One electron on the bare nuclei of C₂H₄FN (SMILES C=C(N)F)

The 8 nuclei of C₂H₄FN are fixed by this idealized Z-matrix, in bohr and degrees:
C1
C2 C1 2.5
N3 C2 2.6 C1 125
F4 C2 2.55 C1 118 N3 180
H5 C1 2.05 C2 120 N3 180
H6 C1 2.05 C2 122 N3 0
H7 N3 1.9 C2 113 C1 25
H8 N3 1.9 C2 111 C1 155
One nonrelativistic electron in ℝ³ has H = −½Δ − Σ Zᵢ/rᵢ in atomic units. We enclose the deepest levels of this ion, C₂H₄FN³¹⁺.

Bounds are rounded outwards (lower ones down, upper ones up). Percentages come from the printed numbers.

Near a nucleus Z, the other 7 attract by Φ + U₁ + U₂ + …, where the multipole Uₗ has the angular mean square (Mₗrˡ)²/(2l+1), so M₁ is the field. Its 1s level should be near e = −Z²/2 − Φ. Distances are shown rounded, but all sums use them unrounded.
C1: Φ = 6/2.5 + 7/4.52 + 9/4.33 + 2×1/2.05 + 1/4.86 + 1/6.01 ≈ 7.374, so e ≈ −25.374. The fields, 0.96 from C2, 0.48 from F4, 0.34 from N3, 0.24 from H5 and 3 more, combine to M₁ = 1.48; M₂ = 0.519 and M₃ = 0.225.
C2: Φ = 6/2.5 + 7/2.6 + 9/2.55 + 1/3.95 + 1/3.99 + 1/3.77 + 1/3.73 ≈ 9.659, so e ≈ −27.659. The fields, 1.4 from F4, 1.0 from N3, 0.96 from C1, 0.072 from H8 and 3 more, combine to M₁ = 0.367; M₂ = 0.698 and M₃ = 0.413.
N3: Φ = 6/4.52 + 6/2.6 + 9/4.39 + 1/6.36 + 1/5.09 + 2×1/1.9 ≈ 7.090, so e ≈ −31.590. The fields, 0.89 from C2, 0.47 from F4, 0.29 from C1, 0.28 from H7 and 3 more, combine to M₁ = 1.41; M₂ = 0.419 and M₃ = 0.235.
F4: Φ = 6/4.33 + 6/2.55 + 7/4.39 + 1/4.75 + 1/6.23 + 1/5.97 + 1/4.55 ≈ 6.092, so e ≈ −46.592. The fields, 0.92 from C2, 0.36 from N3, 0.32 from C1, 0.048 from H8 and 3 more, combine to M₁ = 1.61; M₂ = 0.464 and M₃ = 0.152.

Cutting space into disjoint balls and their exterior, with Neumann conditions, lowers every level. For a nucleus alone in a ball of radius d, the slopes of hydrogen's regular s and p solutions at Zd give floors, in units of Z²: F (d = 1.2) has its first two levels above −0.501×81 and −0.136×81; N (d = 0.8) has its first two levels above −0.503×49 and −0.181×49; C (d = 0.9) has its first two levels above −0.504×36 and −0.183×36; H (d = 0.6) has no level under −2.557. In C2's ball the others attract by at most Σ Z/(distance − 0.9) ≈ 6/1.6 + 7/1.7 + 9/1.65 + 1/3.05 + 1/3.09 + 1/2.87 + 1/2.83, which rounds up to 14.7. The exterior's potential is harmonic, so it is lowest on some ball's surface. For each ball, here are that attraction, the floors under its first two levels, and the floor under the potential on its surface.
ball | others | first | second | surface
C1 | 10.5 | −28.7 | −17.1 | −17.2
C2 | 14.7 | −32.9 | −21.3 | −21.4
N3 | 9.7 | −34.4 | −18.6 | −18.5
F4 | 9.6 | −50.2 | −20.7 | −17.1
H8 (the worst H) | 11.4 | −14.0 | – | −13.1
So at most 4 levels lie under ρ = −21.4, set by C2's surface, and the ground energy is at least −50.2, against −512 for the united atom.

With that count, Temple's lower bound lies about σ²/(−21.4 − e) under the energy of a trial function with variance σ². A plain 1s has σ² ≈ M₁²/Z² + 9M₂²/2Z⁴ + 45M₃²/Z⁶. The factor 1 + Σ Uₗ(1/(lZ²) + r/((l+1)Z)), over l ≤ L, cancels those multipoles and gains about 9M₁²/4Z⁴ + 15M₂²/2Z⁶ + 525M₃²/8Z⁸.
C1: σ² ≈ 1.48²/36 + 0.519²/288 + 0.225²/1037 ≈ 0.062, and with every remainder bounded it is at most 0.063, costing 0.063/3.97 = 0.016. Polarizing gains 0.0038 + 4.3×10⁻⁵ + 2.0×10⁻⁶, and leaves σ² ≤ 0.0016, 0.00024, 0.00017 for L = 1, 2, 3.
C2: σ² ≈ 0.367²/36 + 0.698²/288 + 0.413²/1037 ≈ 0.0056, and with every remainder bounded it is at most 0.0058, costing 0.0058/6.26 = 0.00093. Polarizing gains 0.00023 + 7.8×10⁻⁵ + 6.7×10⁻⁶, and leaves σ² ≤ 0.0020, 0.00022, 1.9×10⁻⁵ for L = 1, 2, 3.
N3: σ² ≈ 1.41²/49 + 0.419²/534 + 0.235²/2614 ≈ 0.041, and with every remainder bounded it is at most 0.041, costing 0.041/10.2 = 0.0040. Polarizing gains 0.0019 + 1.1×10⁻⁵ + 6.3×10⁻⁷, and leaves σ² ≤ 0.00050, 6.2×10⁻⁵, 3.5×10⁻⁵ for L = 1, 2, 3.
F4: σ² ≈ 1.61²/81 + 0.464²/1458 + 0.152²/11810 ≈ 0.032, and with every remainder bounded it is at most 0.033, costing 0.033/25.2 = 0.0013. Polarizing gains 0.00089 + 3.0×10⁻⁶ + 3.5×10⁻⁸, and leaves σ² ≤ 0.00020, 8.9×10⁻⁶, 6.2×10⁻⁶ for L = 1, 2, 3.

Lehmann's method treats the 4 functions together: if (H−λ)(H−ρ) is negative on the span of m of them, m levels lie between λ and ρ. Terms between sites are bounded by Cauchy–Schwarz. This and Ritz's upper bounds take 0.4 s of interval arithmetic. The table has each level's enclosure without polarization, its widths before rounding as L grows, and the best enclosure.
level | near | L=0 | widths at L=1, 2, 3 | best | width/Φ
1 | F4 | [−46.5929, −46.5915] | 8×10⁻⁶, 3×10⁻⁷, 2×10⁻⁷ | [−46.5924454, −46.5924451] | 5×10⁻⁶%
2 | N3 | [−31.5939, −31.5898] | 5×10⁻⁵, 6×10⁻⁶, 3×10⁻⁶ | [−31.591694, −31.591690] | 6×10⁻⁵%
3 | C2 | [−27.66013, −27.65920] | 0.0003, 3×10⁻⁵, 4×10⁻⁶ | [−27.659528, −27.659523] | 5×10⁻⁵%
4 | C1 | [−25.391, −25.374] | 0.0004, 6×10⁻⁵, 4×10⁻⁵ | [−25.37823, −25.37818] | 0.0007%

The C levels spread over at least 2.28, from C2 up to C1. To more digits C1's e is in [−25.3742996, −25.3742995], so level 4 lies between 0.00388 and 0.00394 below it. The balls' −50.2 was 7.7% too low.